Smearing bounds for a quantum plasma of four species

Point charges Z fill space on a rigid background of charge density −3/(4πr_s³), with Coulomb forces, in Hartree units. We bound the ground-state energy per particle, ε, at r_s = 0.02, 0.15, 1 and 5.

Species | Fixed share | Z | Mass | Statistics
A | 0.2 | 1 | 1 | Fermi, two flavours
B | 0.2 | 2 | 2 | Bose
C | 0.2 | 3 | 3 | Fermi, two flavours
D | 0.4 | 5 | 8 | Bose

Bounds are rounded outwards (lower ones down, upper ones up), and each species' trial energy is rounded up. Gaps come from the printed numbers.

Following Lieb and Narnhofer, smear each charge over a radius R, with a share Q(y) of it within yR. By Newton's theorem that lowers the repulsion, and with the self-energies Z²α/R added the electrostatic energy is positive. Here α = (1 + ∫₀¹Q²/y² dy)/2. The background costs ZβR²/(2r_s³) more, with β = ∫₀¹y² dQ. The best R = r_s∛(Zα/β) bounds the potential energy by −cZ^(5/3)/r_s, where c = (3/2)∛(α²β).

(a) The density ∝ y³(1 + 3y²) has Q = (4/13)y⁶ + (9/13)y⁸, so Q²/y² = (16/169)y¹⁰ + (72/169)y¹² + (81/169)y¹⁴. Then 2α = 1 + 16/1859 + 72/2197 + 27/845 = 129696/120835, and β = 3/13 + 36/65 = 51/65. So ∛(α/β) = 0.8811 and c ≤ 0.9137.

(b) The density ∝ (1 + 5y²)(1 − y⁴)/y has Q = (12/23)y² + (30/23)y⁴ − (4/23)y⁶ − (15/23)y⁸, so Q²/y² = (144/529)y² + (720/529)y⁴ + (804/529)y⁶ − (600/529)y⁸ − (884/529)y¹⁰ + (120/529)y¹² + (225/529)y¹⁴. Then 2α = 1 + 48/529 + 144/529 + 804/3703 − 200/1587 − 884/5819 + 120/6877 + 15/529 = 2141312/1588587, and β = 6/23 + 20/23 − 3/23 − 12/23 = 11/23. So ∛(α/β) = 1.121 and c ≤ 0.9018.

(c) The density ∝ y(1 + 4y²)(1 − y) has Q = (105/61)y⁴ − (84/61)y⁵ + (280/61)y⁶ − (240/61)y⁷, so Q²/y² = (11025/3721)y⁶ − (17640/3721)y⁷ + (65856/3721)y⁸ − (97440/3721)y⁹ + (118720/3721)y¹⁰ − (134400/3721)y¹¹ + (57600/3721)y¹². Then 2α = 1 + 1575/3721 − 2205/3721 + 21952/11163 − 9744/3721 + 118720/40931 − 11200/3721 + 57600/48373 = 2011079/1596309, and β = 70/61 − 60/61 + 210/61 − 560/183 = 100/183. So ∛(α/β) = 1.049 and c ≤ 0.9012.

The uniform ball has α = β = 3/5 and c = 9/10, the best of these. Here ⟨Z^(5/3)⟩ = 0.2 + 0.2 × 3.1748 + 0.2 × 6.2403 + 0.4 × 14.620 = 7.9310, which one radius for all would raise to ∛(⟨Z²⟩²⟨Z⟩) = ∛(12.8² × 3.2) = 8.0635. Ideal Fermi seas bound the kinetic energy by (0.2 × 0.17402 + 0.2 × 0.058006)/r_s² = 0.046405/r_s². From above, fermions take the best of a Fermi sea, a polarized one and a polarized determinant of Gaussians on a bcc lattice while bosons take a Bogoliubov state or a bcc crystal of Gaussians. The species are either mixed but independent, or apart in neutral domains, and the table has each one's energy per particle.

r_s | 0.02 | 0.15 | 1 | 5
ε ≥, uniform balls of one radius | −246.9 | −46.32 | −7.211 | −1.450
ε ≥, (a) | −246.4 | −46.25 | −7.201 | −1.448
ε ≥, (b) | −241.6 | −45.62 | −7.106 | −1.429
ε ≥, (c) | −241.4 | −45.59 | −7.102 | −1.428
ε ≥, uniform balls with R ∝ ∛Z | −240.9 | −45.53 | −7.092 | −1.426
A mixed | 426.0 (sea) | 6.53 (sea) | −0.007 (sea) | −0.037 (crystal)
B mixed | −20.6 (Bogoliubov) | −3.43 (Bogoliubov) | −0.891 (crystal) | −0.236 (crystal)
C mixed | 63.2 (sea) | −10.24 (crystal) | −2.550 (crystal) | −0.581 (crystal)
D mixed | −234.8 (crystal) | −58.51 (crystal) | −10.260 (crystal) | −2.155 (crystal)
ε ≤, mixed | −0.2 | −24.83 | −4.793 | −1.032
A apart | 2739.5 (sea) | 46.06 (sea) | 0.647 (sea) | −0.047 (sea)
B apart | −36.8 (Bogoliubov) | −6.49 (Bogoliubov) | −1.360 (crystal) | −0.434 (crystal)
C apart | 299.8 (sea) | −11.52 (polarized) | −4.089 (crystal) | −0.983 (crystal)
D apart | −247.8 (Bogoliubov) | −66.83 (crystal) | −11.912 (crystal) | −2.513 (crystal)
ε ≤, apart | 501.4 | −21.12 | −5.725 | −1.298
best gap/(0.9⟨Z^(5/3)⟩/r_s) | 67% | 44% | 19% | 9.0%

With each species in its own neutral domain, the kinetic bound becomes 0.25640/r_s², so ε ≥ 284.1 at r_s = 0.02. That exceeds the upper bound, so there they don't separate in that way.